Which parts of the repulsion open the window

Example 1: ClO⁻ at 1.45 Å (singlet), in def2-SVP

ClO⁻, with its nuclei 1.45 Å apart along z. We keep 14 electrons in 26 localized RHF/def2-SVP orbitals, and freeze 12 core electrons. They are 7 filled, 1 empty valence and 18 outer.

H is the Hamiltonian in these orbitals, defined by its integrals rounded to doubles, and E₀ is its lowest singlet energy, in this finite basis and not the continuum. Energies are in millihartree, measured from the Hartree–Fock energy, rounded to −534.00701 hartree. Hartree–Fock means the solution that our iterations reach, which need not be the lowest. Bounds are proved, rounding errors included, and other numbers are only computed. The bounds are rounded outwards, and the windows between them come from the printed numbers. A solve can stop short of its optimum, usually by under 0.1 millihartree, so two solves of the same program can differ slightly.

A lower bound L comes from a semidefinite program that writes H − L as a sum of squares, plus terms that vanish at this electron number and spin. The P, Q and G conditions supply the squares O†O in which O is a sum of terms a_p a_q (P), of terms a†_p a†_q (Q), or of terms a†_p a_q and a constant (G). The T2′ condition supplies (C + u)†(C + u) + (C + v)(C + v)†, whose three-body parts cancel. Here C is a sum of cubic terms a†_p a_q a_r, and u and v are sums of single annihilators. The T1 condition supplies C†C + CC† with C a sum of terms a_p a_q a_r. For a singlet, T1 and T2′ each split by the spin of C, into a doublet and a quartet part. The quartet part of T2′ has no u or v, so it is plain T2. The dual program minimizes the energy over one- and two-electron density matrices that give the vanishing terms a zero mean and no allowed square a negative one. No real state need have these relaxed density matrices. A square's mean is a quadratic form in its coefficients, so each condition says that this form's matrix has no negative eigenvalue. To write it, we normal-order the terms with respect to Hartree–Fock, and count distinct products of spin-orbital operators as orthonormal.

In the tables of lower bounds, each row adds its own conditions to P, Q and G. T2′ there means its doublet part. Some rows restrict the index triples pqr of C, but not u and v. Occupied means filled in Hartree–Fock, and outer orbitals are the empty ones beyond the valence shells. Before the bound comes the lowest eigenvalue of the added matrix at the relaxed density matrices of P, Q and G, in thousandths. A negative eigenvalue is a violation, and any above −0.05 is shown as 0. Upper bounds come from selected-CI trial states of up to about a million determinants. For each state we try two or more choices of orbitals and starting point, suggested by a rough solve with the whole T2′ doublet, and keep the most promising. The number in brackets after each upper bound is the state's second-order perturbation correction, which estimates how far the bound is from the truth, unless the search has missed a lower state. Where a second-order correction has too many terms to sum, we estimate it from a random sample of them.

Write H as its Hartree–Fock energy plus F + V, where F is the Fock operator and V the repulsion, both normal-ordered with respect to Hartree–Fock. Without V the lower bound would be exact: the orbital energies have a gap of 624, and for any chemical potential μ in that gap, F − μ(N̂ − N) is a sum of squares, where N̂ counts the electrons and N is their number. To see what makes it inexact we now alter H, and let E₀ be the lowest singlet energy of each altered Hamiltonian.

First we replace V by λV, to see how fast each window opens. Second order (MP2) gives E₀ ≈ −310.4 λ². From the second table on, the exponent is the power of λ that the window follows since the table before, wherever both windows exceed 0.02.

At λ = 0.25, second order gives −19.4, and E₀ ≤ −19.612 (0.00).
conditions | T2′ triples | lowest eigenvalue | E₀ ≥ | window
P, Q and G alone | 0 | – | −24.626 | 5.014
T2 quartet | – | −0.3 | −22.283 | 2.671
T2′ with a repeated index | 1976 | −0.6 | −24.181 | 4.569
T2′ in full | 17576 | −1.3 | −19.621 | 0.009

At λ = 0.6, second order gives −111.7, and E₀ ≤ −115.291 (−0.09).
conditions | T2′ triples | lowest eigenvalue | E₀ ≥ | window | exponent
P, Q and G alone | 0 | – | −146.590 | 31.299 | 2.1
T2 quartet | – | −2.2 | −133.536 | 18.245 | 2.2
T2′ with a repeated index | 1976 | −3.5 | −143.902 | 28.611 | 2.1
T2′ in full | 17576 | −8.5 | −115.600 | 0.309 | –

At λ = 0.8, second order gives −198.7, and E₀ ≤ −207.863 (−0.45).
conditions | T2′ triples | lowest eigenvalue | E₀ ≥ | window | exponent
P, Q and G alone | 0 | – | −267.573 | 59.710 | 2.2
T2 quartet | – | −4.6 | −244.743 | 36.880 | 2.4
T2′ with a repeated index | 1976 | −6.5 | −262.468 | 54.605 | 2.2
T2′ in full | 17576 | −16.5 | −209.040 | 1.177 | 4.6

At λ = 1, second order gives −310.4, and E₀ ≤ −329.919 (−1.4).
conditions | T2′ triples | lowest eigenvalue | E₀ ≥ | window | exponent
P, Q and G alone | 0 | – | −432.121 | 102.202 | 2.4
T2 quartet | – | −8.0 | −397.027 | 67.108 | 2.7
T2′ with a repeated index | 1976 | −10.9 | −423.343 | 93.424 | 2.4
T2′ in full | 17576 | −28.8 | −333.446 | 3.527 | 4.9

At λ = 1.25, second order gives −485.0, and E₀ ≤ −526.855 (−4.9).
conditions | T2′ triples | lowest eigenvalue | E₀ ≥ | window | exponent
P, Q and G alone | 0 | – | −715.842 | 188.987 | 2.8
T2 quartet | – | −15.0 | −661.385 | 134.530 | 3.1
T2′ with a repeated index | 1976 | −19.8 | −698.608 | 171.753 | 2.7
T2′ in full | 17576 | −56.7 | −538.444 | 11.589 | 5.3

Now we go back to the true F and V, but keep only some classes of V's terms. The class (pq|rs) holds the terms that move one electron from q to p and another from s to r, and their adjoints, where f is a filled orbital and e an empty one.
- (fe|fe): double excitations.
- (fe|ef): exchange between a hole and a particle.
- (ff|ee): attraction between a hole and a particle.
- (ff|ff): scattering of two holes.
- (ee|ee): scattering of two particles.
- (ff|fe): a hole making a particle–hole pair.
- (ee|fe): a particle making a particle–hole pair.
We start from the double excitations alone. Each round tries adding each other class, and keeps the addition that leaves the narrowest T2′ window. We never keep the attraction without both kinds of scattering, which balance it. Before each result we give the first-order change in energy, from the previous trial state. The count of electrons is for the new trial state.

Round 1.
added | first-order change | electrons in empty orbitals | E₀ ≤ | with P, Q and G, ≥ | window | lowest T2′ eigenvalue | with T2′, ≥ | window
nothing, so (fe|fe) alone | – | 0.169 | −306.07 (−0.54) | −390.97 | 84.90 | −19.5 | −306.74 | 0.67
(fe|ef) | 98.9 | 0.099 | −235.58 (−0.21) | −294.43 | 58.85 | −11.8 | −236.02 | 0.44
(ff|ee), (ff|ff) and (ee|ee) | −110.2 | 0.455 | −489.11 (−3.1) | −674.58 | 185.47 | −64.7 | −497.32 | 8.21
(ff|ff) | 57.0 | 0.118 | −260.20 (−0.20) | −290.98 | 30.78 | −5.0 | −262.43 | 2.23
(ee|ee) | 59.9 | 0.117 | −257.89 (−0.19) | −287.08 | 29.19 | −5.3 | −259.97 | 2.08
(ff|fe) | 0.0 | 0.198 | −324.55 (−1.3) | −442.00 | 117.45 | −27.0 | −327.84 | 3.29
(ee|fe) | 0.0 | 0.202 | −327.52 (−1.4) | −458.57 | 131.05 | −29.3 | −331.46 | 3.94
We add (fe|ef).

Round 2.
added | first-order change | electrons in empty orbitals | E₀ ≤ | with P, Q and G, ≥ | window | lowest T2′ eigenvalue | with T2′, ≥ | window
(ff|ee), (ff|ff) and (ee|ee) | −62.8 | 0.194 | −324.05 (−0.76) | −419.80 | 95.75 | −27.7 | −326.62 | 2.57
(ff|ff) | 33.4 | 0.075 | −207.31 (−0.10) | −230.69 | 23.38 | −3.6 | −208.26 | 0.95
(ee|ee) | 35.4 | 0.074 | −205.67 (−0.10) | −227.62 | 21.95 | −3.6 | −206.58 | 0.91
(ff|fe) | 0.0 | 0.108 | −242.94 (−0.48) | −314.82 | 71.88 | −14.1 | −244.36 | 1.42
(ee|fe) | 0.0 | 0.109 | −244.43 (−0.51) | −323.08 | 78.65 | −15.7 | −245.82 | 1.39
We add (ee|ee).

Round 3.
added | first-order change | electrons in empty orbitals | E₀ ≤ | with P, Q and G, ≥ | window | lowest T2′ eigenvalue | with T2′, ≥ | window
(ff|ee) and (ff|ff) | −73.0 | 0.194 | −324.05 (−0.76) | −419.80 | 95.75 | −27.7 | −326.62 | 2.57
(ff|ff) | 24.0 | 0.059 | −184.57 (−0.05) | −196.07 | 11.50 | −1.9 | −185.60 | 1.03
(ff|fe) | 0.0 | 0.079 | −210.79 (−0.20) | −236.75 | 25.96 | −4.1 | −212.16 | 1.37
(ee|fe) | 0.0 | 0.080 | −211.72 (−0.21) | −236.74 | 25.02 | −4.0 | −213.06 | 1.34
We add (ff|ff).

Example 2: ClO⁻ at 2.30 Å (singlet), in 6-31G

The definitions and methods carry over from above, with every symbol now referring to this example.

ClO⁻, with its nuclei 2.30 Å apart along z. We keep 14 electrons in 16 localized RHF/6-31G orbitals, and freeze 12 core electrons. Filled in Hartree–Fock: 1 = s(Cl), 2 = px(Cl), 3 = py(Cl), 4 = σ(Cl–O), 5 = s(O), 6 = px(O), 7 = py(O). Empty: 8 = σ*(Cl–O). Outer (empty, and beyond the valence shells): 9–12 = s, px, py, pz on Cl; 13–16 = s, px, py, pz on O.

Energies are in millihartree, measured from the Hartree–Fock energy, rounded to −534.22151 hartree.

In the tables of lower bounds, each row adds its own conditions to P, Q and G. Before the bound comes the lowest eigenvalue of the added matrix at the relaxed density matrices of P, Q and G (in the last row, of T1 and the T2 quartet at those of T2′), in thousandths.

Write H as its Hartree–Fock energy plus F + V, where F is the Fock operator and V the repulsion, both normal-ordered with respect to Hartree–Fock. Without V the lower bound would be exact: the orbital energies have a gap of 470, and for any chemical potential μ in that gap, F − μ(N̂ − N) is a sum of squares, where N̂ counts the electrons and N is their number.

First we raise the energy of every empty orbital in F by δ, which weakens the correlation. Let E₂ be the second-order (MP2) energy. From the second table on, the exponent is the power of E₂ that the window follows since the table before, wherever both windows exceed 0.02.

At δ = 1500, E₂ = −64.3 and E₀ ≤ −67.567 (0.00).
conditions | T2′ triples | lowest eigenvalue | E₀ ≥ | window
P, Q and G alone | 0 | – | −77.584 | 10.017
T1 | – | −1.4 | −71.669 | 4.102
T2 quartet | – | −1.1 | −70.916 | 3.349
T2′ with at most one outer index | 2048 | −3.0 | −68.555 | 0.988
T2′ in full | 4096 | −3.6 | −67.615 | 0.048
T2′, T1 and the T2 quartet | – | 0 | −67.615 | 0.048

At δ = 800, E₂ = −84.7 and E₀ ≤ −90.927 (0.00).
conditions | T2′ triples | lowest eigenvalue | E₀ ≥ | window | exponent
P, Q and G alone | 0 | – | −105.287 | 14.360 | 1.3
T1 | – | −2.4 | −97.063 | 6.136 | 1.5
T2 quartet | – | −2.0 | −96.413 | 5.486 | 1.8
T2′ with at most one outer index | 2048 | −5.6 | −93.042 | 2.115 | 2.8
T2′ in full | 4096 | −6.7 | −91.051 | 0.124 | 3.4
T2′, T1 and the T2 quartet | – | 0 | −91.051 | 0.124 | 3.4

At δ = 150, E₂ = −121.9 and E₀ ≤ −140.065 (0.00).
conditions | T2′ triples | lowest eigenvalue | E₀ ≥ | window | exponent
P, Q and G alone | 0 | – | −167.099 | 27.034 | 1.7
T1 | – | −5.9 | −154.203 | 14.138 | 2.3
T2 quartet | – | −4.4 | −154.690 | 14.625 | 2.7
T2′ with at most one outer index | 2048 | −17.3 | −147.584 | 7.519 | 3.5
T2′ in full | 4096 | −19.1 | −140.674 | 0.609 | 4.4
T2′, T1 and the T2 quartet | – | −0.1 | −140.674 | 0.609 | 4.4

At δ = 0, E₂ = −136.7 and E₀ ≤ −167.379 (−0.01).
conditions | T2′ triples | lowest eigenvalue | E₀ ≥ | window | exponent
P, Q and G alone | 0 | – | −208.000 | 40.621 | 3.6
T1 | – | −6.7 | −191.593 | 24.214 | 4.7
T2 quartet | – | −7.4 | −194.605 | 27.226 | 5.4
T2′ with at most one outer index | 2048 | −26.7 | −181.506 | 14.127 | 5.5
T2′ in full | 4096 | −31.7 | −169.322 | 1.943 | 10.1
T2′, T1 and the T2 quartet | – | −1.5 | −168.762 | 1.383 | 7.2

At δ = −100, E₂ = −149.4 and E₀ ≤ −271.918 (−0.02).
conditions | T2′ triples | lowest eigenvalue | E₀ ≥ | window | exponent
P, Q and G alone | 0 | – | −348.433 | 76.515 | 7.1
T1 | – | −13.8 | −318.024 | 46.106 | 7.2
T2 quartet | – | −31.2 | −328.502 | 56.584 | 8.2
T2′ with at most one outer index | 2048 | −28.3 | −309.787 | 37.869 | 11.1
T2′ in full | 4096 | −34.2 | −297.015 | 25.097 | 28.8
T2′, T1 and the T2 quartet | – | −19.6 | −283.876 | 11.958 | 24.3

Now we go back to the true F and V, but keep only some classes of V's terms.
We start from the double excitations alone.

Round 1.
added | first-order change | electrons in empty orbitals | E₀ ≤ | with P, Q and G, ≥ | window | lowest T2′ eigenvalue | with T2′, ≥ | window
nothing, so (fe|fe) alone | – | 0.111 | −136.50 (0.00) | −154.84 | 18.34 | −11.2 | −136.53 | 0.03
(fe|ef) | 51.8 | 0.061 | −100.81 (0.00) | −113.62 | 12.81 | −6.5 | −100.90 | 0.09
(ff|ee), (ff|ff) and (ee|ee) | −60.1 | 0.413 | −252.44 (−0.01) | −328.52 | 76.08 | −80.8 | −257.09 | 4.65
(ff|ff) | 35.1 | 0.069 | −110.01 (0.00) | −115.41 | 5.40 | −2.1 | −110.57 | 0.56
(ee|ee) | 32.3 | 0.071 | −112.13 (0.00) | −118.46 | 6.33 | −2.3 | −112.70 | 0.57
(ff|fe) | 0.0 | 0.145 | −150.86 (0.00) | −183.24 | 32.38 | −17.3 | −151.64 | 0.78
(ee|fe) | 0.0 | 0.173 | −154.90 (0.00) | −188.59 | 33.69 | −22.9 | −156.19 | 1.29
We add (fe|ef).

Round 2.
added | first-order change | electrons in empty orbitals | E₀ ≤ | with P, Q and G, ≥ | window | lowest T2′ eigenvalue | with T2′, ≥ | window
(ff|ee), (ff|ff) and (ee|ee) | −32.4 | 0.171 | −152.38 (0.00) | −186.41 | 34.03 | −29.4 | −153.41 | 1.03
(ff|ff) | 20.4 | 0.041 | −84.77 (0.00) | −88.74 | 3.97 | −1.6 | −85.00 | 0.23
(ee|ee) | 18.0 | 0.042 | −86.47 (0.00) | −91.18 | 4.71 | −1.7 | −86.71 | 0.24
(ff|fe) | 0.0 | 0.070 | −106.39 (0.00) | −125.33 | 18.94 | −8.7 | −106.73 | 0.34
(ee|fe) | 0.0 | 0.076 | −107.09 (0.00) | −125.88 | 18.79 | −10.6 | −107.43 | 0.34
We add (ff|ff).

Round 3.
added | first-order change | electrons in empty orbitals | E₀ ≤ | with P, Q and G, ≥ | window | lowest T2′ eigenvalue | with T2′, ≥ | window
(ff|ee) and (ee|ee) | −35.7 | 0.171 | −152.38 (0.00) | −186.41 | 34.03 | −29.4 | −153.41 | 1.03
(ee|ee) | 11.5 | 0.031 | −74.97 (0.00) | −76.68 | 1.71 | −0.6 | −75.21 | 0.24
(ff|fe) | 0.0 | 0.046 | −88.36 (0.00) | −93.31 | 4.95 | −1.9 | −88.64 | 0.28
(ee|fe) | 0.0 | 0.048 | −88.70 (0.00) | −94.08 | 5.38 | −2.1 | −89.03 | 0.33
We add (ee|ee).

Last, we sort V's terms by how local they are. Put each empty orbital with the filled orbital that it has the largest exchange integral with. That gives the domains {1, 9}, {2, 10}, {3, 11}, {4, 12}, {5, 8, 13, 16}, {6, 14} and {7, 15}, each with one pair of electrons. We keep all of F. The only terms that the last row lacks are those that transfer two electrons between domains.
terms kept | first-order change | electrons in empty orbitals | E₀ ≤ | with P, Q and G, ≥ | window | lowest T2′ eigenvalue | with T2′, ≥ | window
all four indices in one domain | – | 0.048 | −46.91 (0.00) | −47.02 | 0.11 | −0.8 | −46.92 | 0.01
also those that leave each electron in its own domain | −0.1 | 1.063 | −153.49 (0.00) | −171.71 | 18.22 | −14.8 | −154.94 | 1.45
also those that swap electrons between two domains | 81.3 | 0.091 | −107.77 (0.00) | −131.94 | 24.17 | −17.8 | −108.10 | 0.33
also those that transfer one electron in all | −0.4 | 0.135 | −138.55 (0.00) | −180.69 | 42.14 | −25.7 | −141.24 | 2.69

Example 3: CCl⁺ at 1.70 Å (singlet), in 6-31G

The definitions and methods carry over from above, with every symbol now referring to this example.

CCl⁺, with its nuclei 1.70 Å apart along z. We keep 10 electrons in 16 localized RHF/6-31G orbitals, and freeze 12 core electrons. Filled in Hartree–Fock: 1 = s(C), 2 = σ(C–Cl), 3 = πx(C–Cl), 4 = πy(C–Cl), 5 = s(Cl). Empty: 6 = σ*(C–Cl), 7 = πx*(C–Cl), 8 = πy*(C–Cl). Outer (empty, and beyond the valence shells): 9–12 = s, px, py, pz on C; 13–16 = s, px, py, pz on Cl.

Energies are in millihartree, measured from the Hartree–Fock energy, rounded to −496.79753 hartree.

In the tables of lower bounds, each row adds its own conditions to P, Q and G. Before the bound comes the lowest eigenvalue of the added matrix at the relaxed density matrices of P, Q and G, in thousandths.

Write H as its Hartree–Fock energy plus F + V, where F is the Fock operator and V the repulsion, both normal-ordered with respect to Hartree–Fock. Without V the lower bound would be exact: the orbital energies have a gap of 531, and for any chemical potential μ in that gap, F − μ(N̂ − N) is a sum of squares, where N̂ counts the electrons and N is their number.

First we replace V by λV, to see how fast each window opens. Second order (MP2) gives E₀ ≈ −132.8 λ². From the second table on, the exponent is the power of λ that the window follows since the table before, wherever both windows exceed 0.02.

At λ = 0.2, second order gives −5.3, and E₀ ≤ −5.354 (0.00).
conditions | T2′ triples | lowest eigenvalue | E₀ ≥ | window
P, Q and G alone | 0 | – | −6.073 | 0.719
T2 quartet | – | −0.3 | −5.597 | 0.243
T2′ with q and r occupied | 400 | −0.2 | −5.621 | 0.267
T2′ in full | 4096 | −0.8 | −5.358 | 0.004

At λ = 0.5, second order gives −33.2, and E₀ ≤ −35.012 (0.00).
conditions | T2′ triples | lowest eigenvalue | E₀ ≥ | window | exponent
P, Q and G alone | 0 | – | −40.322 | 5.310 | 2.2
T2 quartet | – | −2.5 | −37.203 | 2.191 | 2.4
T2′ with q and r occupied | 400 | −1.9 | −37.965 | 2.953 | 2.6
T2′ in full | 4096 | −6.4 | −35.070 | 0.058 | –

At λ = 0.75, second order gives −74.7, and E₀ ≤ −83.870 (0.00).
conditions | T2′ triples | lowest eigenvalue | E₀ ≥ | window | exponent
P, Q and G alone | 0 | – | −98.420 | 14.550 | 2.5
T2 quartet | – | −6.7 | −91.152 | 7.282 | 3.0
T2′ with q and r occupied | 400 | −4.6 | −93.949 | 10.079 | 3.0
T2′ in full | 4096 | −16.8 | −84.254 | 0.384 | 4.7

At λ = 1, second order gives −132.8, and E₀ ≤ −163.047 (0.00).
conditions | T2′ triples | lowest eigenvalue | E₀ ≥ | window | exponent
P, Q and G alone | 0 | – | −197.118 | 34.071 | 3.0
T2 quartet | – | −15.7 | −183.121 | 20.074 | 3.5
T2′ with q and r occupied | 400 | −10.6 | −190.462 | 27.415 | 3.5
T2′ in full | 4096 | −37.9 | −164.915 | 1.868 | 5.5

At λ = 1.25, second order gives −207.5, and E₀ ≤ −288.325 (−0.01).
conditions | T2′ triples | lowest eigenvalue | E₀ ≥ | window | exponent
P, Q and G alone | 0 | – | −366.761 | 78.436 | 3.7
T2 quartet | – | −40.4 | −339.469 | 51.144 | 4.2
T2′ with q and r occupied | 400 | −23.8 | −358.098 | 69.773 | 4.2
T2′ in full | 4096 | −82.2 | −297.610 | 9.285 | 7.2

Now we go back to the true F and V, but keep only some classes of V's terms.
We start from all of them. Each round tries removing each class but the double excitations, and keeps the removal that leaves the narrowest T2′ window.

Round 1.
removed | first-order change | electrons in empty orbitals | E₀ ≤ | with P, Q and G, ≥ | window | lowest T2′ eigenvalue | with T2′, ≥ | window
(fe|ef) | −91.6 | 1.368 | −409.51 (−0.01) | −568.87 | 159.36 | −144.7 | −441.98 | 32.47
(ff|ee) | 295.0 | 0.040 | −66.57 (0.00) | −68.57 | 2.00 | −0.7 | −67.00 | 0.43
(ff|ff) and (ff|ee) | 212.8 | 0.056 | −78.29 (0.00) | −83.23 | 4.94 | −1.8 | −78.78 | 0.49
(ee|ee) and (ff|ee) | 206.9 | 0.058 | −78.92 (0.00) | −83.24 | 4.32 | −1.6 | −79.40 | 0.48
(ff|fe) | 25.7 | 0.292 | −160.91 (0.00) | −239.50 | 78.59 | −147.6 | −165.36 | 4.45
(ee|fe) | 35.9 | 0.302 | −159.27 (0.00) | −221.42 | 62.15 | −91.0 | −162.97 | 3.70
We remove (ff|ee).

Round 2.
removed | first-order change | electrons in empty orbitals | E₀ ≤ | with P, Q and G, ≥ | window | lowest T2′ eigenvalue | with T2′, ≥ | window
(fe|ef) | −15.5 | 0.078 | −89.31 (0.00) | −92.81 | 3.50 | −0.9 | −90.45 | 1.14
(ff|ff) | −9.7 | 0.056 | −78.29 (0.00) | −83.23 | 4.94 | −1.8 | −78.78 | 0.49
(ee|ee) | −10.0 | 0.058 | −78.92 (0.00) | −83.24 | 4.32 | −1.6 | −79.40 | 0.48
(ff|fe) | 2.2 | 0.037 | −65.96 (0.00) | −68.08 | 2.12 | −0.9 | −66.30 | 0.34
(ee|fe) | 3.3 | 0.037 | −65.54 (0.00) | −67.68 | 2.14 | −0.8 | −65.87 | 0.33
We remove (ee|fe).

Round 3.
removed | first-order change | electrons in empty orbitals | E₀ ≤ | with P, Q and G, ≥ | window | lowest T2′ eigenvalue | with T2′, ≥ | window
(fe|ef) | −14.5 | 0.066 | −86.00 (0.00) | −89.40 | 3.40 | −1.3 | −86.81 | 0.81
(ff|ff) | −9.4 | 0.052 | −76.85 (0.00) | −82.28 | 5.43 | −2.1 | −77.22 | 0.37
(ee|ee) | −9.5 | 0.052 | −77.05 (0.00) | −81.58 | 4.53 | −2.0 | −77.39 | 0.34
(ff|fe) | 2.9 | 0.034 | −64.13 (0.00) | −65.73 | 1.60 | −0.6 | −64.38 | 0.25
We remove (ff|fe).

Last, we sort V's terms by how local they are. Put each empty orbital with the filled orbital that it has the largest exchange integral with. That gives the domains {1, 7–12}, {2, 6, 16}, {3, 14}, {4, 15} and {5, 13}, each with one pair of electrons. We keep all of F. The only terms that the last row lacks are those that transfer two electrons between domains.
terms kept | first-order change | electrons in empty orbitals | E₀ ≤ | with P, Q and G, ≥ | window | lowest T2′ eigenvalue | with T2′, ≥ | window
all four indices in one domain | – | 0.134 | −57.76 (0.00) | −58.41 | 0.65 | −3.3 | −57.80 | 0.04
also those that leave each electron in its own domain | −2.0 | 0.197 | −81.87 (0.00) | −86.62 | 4.75 | −16.7 | −81.96 | 0.09
also those that swap electrons between two domains | 4.3 | 0.190 | −80.21 (0.00) | −86.94 | 6.73 | −17.3 | −80.32 | 0.11
also those that transfer one electron in all | 10.7 | 0.217 | −129.18 (0.00) | −168.81 | 39.63 | −48.2 | −131.92 | 2.74